Bounds on the spin states of two spin-1/2 ions bridged by a radical ligand

The cluster has three orbitals and three electrons, with model parameters in eV:
- ions A and B: orbital d₁ at ε = −4.5; U = 6
- ligand L: orbital π at ε = −0.5; U = 3
Each atom has Σ εᵢnᵢ + U Σ nᵢ↑nᵢ↓. The hopping −t Σσ (c†ᵢσ cⱼσ + h.c.) has t = 0.3 for A(d₁)–L(π), B(d₁)–L(π) and A(d₁)–B(d₁).

E(S) is this finite model's lowest energy with total spin S, measured from −9.5 eV, the rounded minimum without hopping. Which spin is lowest, and how much of the Hilbert space does a proof need?

Bounds are rounded outwards (lower ones down, upper ones up, after a tiny safety margin that can shift even round values). Differences and percentages come from the printed numbers.

Write n(s) for an atom with n electrons and spin s. The atomic multiplets used below are
- A and B: 0(0) at 0; 1(1/2) at −4.5; 2(0) at −3
- L: 0(0) at 0; 1(1/2) at −0.5; 2(0) at 2

Sort the states of spin S into classes by the multiplet on each atom, merging classes that differ by a symmetry of the bond pattern. If a state's parts have lengths xₖ, then ⟨H⟩ ≥ Σ fₖxₖ² − 2Σ τₖₗxₖxₗ, where fₖ is class k's atomic energy and τₖₗ, for l < k, is the norm of the hopping between two classes. So this comparison matrix's lowest eigenvalue bounds E(S) from below. The matrix has four classes for S = 1/2 and one class for S = 3/2. Hopping within a class lowers f by the amount shown.

class | A L B | f | τ to earlier rows, S = 1/2 | τ to earlier rows, S = 3/2 | x² at the bound, S = 1/2 | true weight
1 | 1(1/2) 1(1/2) 1(1/2) | 0 | – | – | 0.910 | 0.924
2 | 2(0) 0(0) 1(1/2) | 2 | 0.520 to 1, 0.300 within | no such state | 0.073 | 0.072
3 | 2(0) 1(1/2) 0(0) | 6 | 0.600 to 1, 0.300 to 2 | no such state | 0.011 | 0.0003
4 | 1(1/2) 2(0) 0(0) | 7 | 0.520 to 1, 0.300 to 3, 0.300 within | no such state | 0.006 | 0.004

With their entries unrounded, the matrices' lowest eigenvalues are at least −0.257 and −0.001. Next, keep all states below a cut in f. Alone they give an upper bound. Keeping their coupling to the rest, whose own block is replaced by floors from its comparison matrix, gives a lower bound. For S = 1/2 the cuts keep 2 and 4 of 8 states. The last row is a verified diagonalization, and the others took 0.04 s in all.

method | E(1/2) | E(3/2)
classes by charge alone | ≥ −0.257 | ≥ −0.001
classes by multiplet | ≥ −0.257 | ≥ −0.001
cut at 1 eV | [−0.194, 0.001] | [−0.001, 0.001]
cut at 3 eV | [−0.187, −0.146] | [−0.001, 0.001]
all states | [−0.1814, −0.1813] | [−0.0001, 0.0001]

For S = 1/2 the multiplet bound misses the last row's upper end by 0.0757 eV, or 42% of |E(1/2)|, which measures the gain from hopping. Making the true state's couplings between classes all negative changes nothing, so the slack comes from its parts not attaining the norms and floors. The ground state is a doublet, and the quartet is 181.2 to 181.5 meV higher. Given its upper bound, the rows down to classes by charge alone already exclude the other spin shown.

With every hopping scaled, the bound by multiplet and a numerical eigenvector give these brackets.

factor | E(1/2) | E(3/2) | width/|E(1/2)|
0.25 | [−0.0152, −0.0111] | [−0.00001, 0.00001] | 37%
0.5 | [−0.063, −0.045] | [−0.00001, 0.00001] | 40%
1.5 | [−0.566, −0.397] | [−0.00001, 0.00001] | 43%
2 | [−0.960, −0.673] | [−0.00001, 0.00001] | 43%